Which solvable potential comes closest to the Deutsch potential in five dimensions?

In the continuum in five dimensions, H = −½∇² + V(r) in atomic units, with V(r) = −(1 − e^(−0.25r))/r. With n radial nodes, bound the levels (n = 0, ℓ = 0), (n = 1, ℓ = 0), (n = 0, ℓ = 2) and (n = 1, ℓ = 1) by pointwise comparison with solvable potentials. Errors, in brackets, are relative to the binding energy.

Bounds are rounded outwards (lower ones down, upper ones up). Errors and the gap come from the printed numbers.

Let U be V plus the centrifugal term. If U − W ≥ c everywhere, min–max puts each level above c plus W's level, and U − W ≤ c puts it below. Each c is proved in interval arithmetic, for rounded parameters. Only some of the forms tried are listed. On each side the last is the best, leaving aside any that barely improves on a simpler one. Errors are measured from the middle of the node count's interval.

For n = 0, ℓ = 0, U = −(1 − e^(−0.25r))/r + 1/r², and a validated node count gives −0.070243 < E < −0.070242.
- The Coulomb form, W = ½[s(s − 1)/r² − b/r], has the level ½[−b²/(2n + 2s)²]. With s = 2 and b = 1.09: W = 1/r² − 0.545/r and U − W ≥ −0.04025, tightest at r ≈ 7.3. Adding ½[−(1.09/4)²] ≈ −0.03713 gives E ≥ −0.0774 (10%).
- The Pöschl–Teller form, W = ½[α²s(s − 1)/sinh²(αr) − α²b(b + 1) sech²(αr)], has the level ½[−α²(b − s − 2n)²] if b > s + 2n. With α = 0.11, s = 1.77 and b = 3.69: W = 0.008245545/sinh²(0.11r) − 0.104701905 sech²(0.11r) and U − W ≥ −0.04901, tightest at r ≈ 4.6 and 11. Adding ½[−(0.11·1.92)²] ≈ −0.02230 gives E ≥ −0.0714 (1.6%).
- From below, the search found no gain from moving s away from 2 in the Coulomb form.
- Pöschl–Teller, with α = 0.076, s = 2 and b = 6.74: W = 0.005776/sinh²(0.076r) − 0.1506600288 sech²(0.076r) and U − W ≤ 0.00008, tightest at r ≈ 8.4 and ∞. Adding ½[−(0.076·4.74)²] ≈ −0.06489 gives E ≤ −0.0648 (7.7%).
- Kratzer, with s = 3.07 and b = 2.32: W = 3.17745/r² − 1.16/r and U − W ≤ 0.0034, tightest at r ≈ 6.2. Adding ½[−(2.32/6.14)²] ≈ −0.07139 gives E ≤ −0.0679 (3.3%).
- The trigonometric Rosen–Morse form, W = ½[s(s − 1)α²/sin²(αr) − bα cot(αr)], has the level ½[−b²/(2n + 2s)² + α²(n + s)²] inside a wall at π/α. With α = 0.07, s = 2.61 and b = 1.54: W = 0.010295145/sin²(0.07r) − 0.0539 cot(0.07r) and U − W ≤ −0.042475, tightest at r ≈ 4.6 and 12. Adding ½[0.1827² − (1.54/5.22)²] ≈ −0.026829 gives E ≤ −0.06930 (1.3%).
The gap is 3.0%. This is how far the two best curves lie from U:
r | 3.3 | 5.5 | 8.7 | 13 | 18
probability inside r | 2% | 15% | 50% | 87% | 98%
Pöschl–Teller, below | 0.00274 | 0.00035 | 0.00056 | 0.00032 | 0.00419
trigonometric Rosen–Morse, above | 0.00316 | 0.00029 | 0.00037 | 0.00016 | 0.00342

For n = 1, ℓ = 0, U = −(1 − e^(−0.25r))/r + 1/r², and a validated node count gives −0.038697 < E < −0.038696.
- Coulomb, with s = 2 and b = 1.56: W = 1/r² − 0.78/r and U − W ≥ −0.01423, tightest at r ≈ 11. Adding ½[−(1.56/6)²] ≈ −0.03380 gives E ≥ −0.0481 (24%).
- Pöschl–Teller, with α = 0.083, s = 1.66 and b = 5.09: W = 0.0037737942/sinh²(0.083r) − 0.10677295545 sech²(0.083r) and U − W ≥ −0.03338, tightest at r ≈ 4.6 and 20. Adding ½[−(0.083·1.43)²] ≈ −0.00704 gives E ≥ −0.0405 (4.7%).
- Pöschl–Teller, with α = 0.046, s = 2 and b = 9.24: W = 0.002116/sinh²(0.046r) − 0.1001054208 sech²(0.046r) and U − W ≤ 0.00007, tightest at r ≈ 16 and ∞. Adding ½[−(0.046·5.24)²] ≈ −0.02905 gives E ≤ −0.0289 (25%).
- Kratzer, with s = 3.06 and b = 2.3: W = 3.1518/r² − 1.15/r and U − W ≤ 0.00265, tightest at r ≈ 27. Adding ½[−(2.3/8.12)²] ≈ −0.04012 gives E ≤ −0.0374 (3.4%).
- Trigonometric Rosen–Morse, with α = 0.028, s = 2.83 and b = 1.98: W = 0.0020301288/sin²(0.028r) − 0.02772 cot(0.028r) and U − W ≤ −0.010118, tightest at r ≈ 21. Adding ½[0.10724² − (1.98/7.66)²] ≈ −0.027657 gives E ≤ −0.03777 (2.4%).

For n = 0, ℓ = 2, U = −(1 − e^(−0.25r))/r + 6/r², and a validated node count gives −0.029373 < E < −0.029372.
- Coulomb, with s = 4 and b = 1.86: W = 6/r² − 0.93/r and U − W ≥ −0.003282, tightest at r ≈ 17. Adding ½[−(1.86/8)²] ≈ −0.0270281 gives E ≥ −0.03032 (3.2%).
- Pöschl–Teller, with α = 0.059, s = 3.19 and b = 5.23: W = 0.01215930705/sinh²(0.059r) − 0.05671053745 sech²(0.059r) and U − W ≥ −0.022473, tightest at r ≈ 12 and 23. Adding ½[−(0.059·2.04)²] ≈ −0.007243 gives E ≥ −0.02972 (1.2%).
- The oscillator form, W = ½[s(s − 1)/r² + b²r²], has the level ½[b(4n + 2s + 1)]. With s = 4 and b = 0.0102: W = 6/r² + 0.00005202r² and U − W ≤ −0.0703, tightest at r ≈ 21. Adding ½[0.0102·9] ≈ 0.04590 gives E ≤ −0.0244 (17%).
- Pöschl–Teller, with α = 0.041, s = 4 and b = 9.61: W = 0.010086/sinh²(0.041r) − 0.08569914505 sech²(0.041r) and U − W ≤ 0.00008, tightest at r ≈ 19 and ∞. Adding ½[−(0.041·5.61)²] ≈ −0.02645 gives E ≤ −0.0263 (10%).
- Kratzer, with s = 4.64 and b = 2.41: W = 8.4448/r² − 1.205/r and U − W ≤ 0.004476, tightest at r ≈ 20. Adding ½[−(2.41/9.28)²] ≈ −0.033722 gives E ≤ −0.02924 (0.45%).

For n = 1, ℓ = 1, U = −(1 − e^(−0.25r))/r + 3/r², and a validated node count gives −0.026924 < E < −0.026923.
- Coulomb, with s = 3 and b = 1.86: W = 3/r² − 0.93/r and U − W ≥ −0.00329, tightest at r ≈ 17. Adding ½[−(1.86/8)²] ≈ −0.02703 gives E ≥ −0.0304 (13%).
- Pöschl–Teller, with α = 0.061, s = 2.35 and b = 5.94: W = 0.00590243625/sinh²(0.061r) − 0.0766965078 sech²(0.061r) and U − W ≥ −0.02325, tightest at r ≈ 7.6 and 28. Adding ½[−(0.061·1.59)²] ≈ −0.00470 gives E ≥ −0.0280 (4.0%).
- Oscillator, with s = 3 and b = 0.006: W = 3/r² + 0.000018r² and U − W ≤ −0.04951, tightest at r ≈ 30. Adding ½[0.006·11] ≈ 0.03300 gives E ≤ −0.0165 (39%).
- Pöschl–Teller, with α = 0.033, s = 3 and b = 11: W = 0.003267/sinh²(0.033r) − 0.071874 sech²(0.033r) and U − W ≤ 0.00004, tightest at r ≈ 23 and ∞. Adding ½[−(0.033·6)²] ≈ −0.01960 gives E ≤ −0.0195 (28%).
- Kratzer, with s = 3.77 and b = 2.33: W = 5.22145/r² − 1.165/r and U − W ≤ 0.003124, tightest at r ≈ 6.6 and 25. Adding ½[−(2.33/9.54)²] ≈ −0.029825 gives E ≤ −0.02670 (0.83%).

By these comparisons, the step from (n = 1, ℓ = 0) up to (n = 0, ℓ = 2) is between 0.0080 and 0.0113, which proves their order.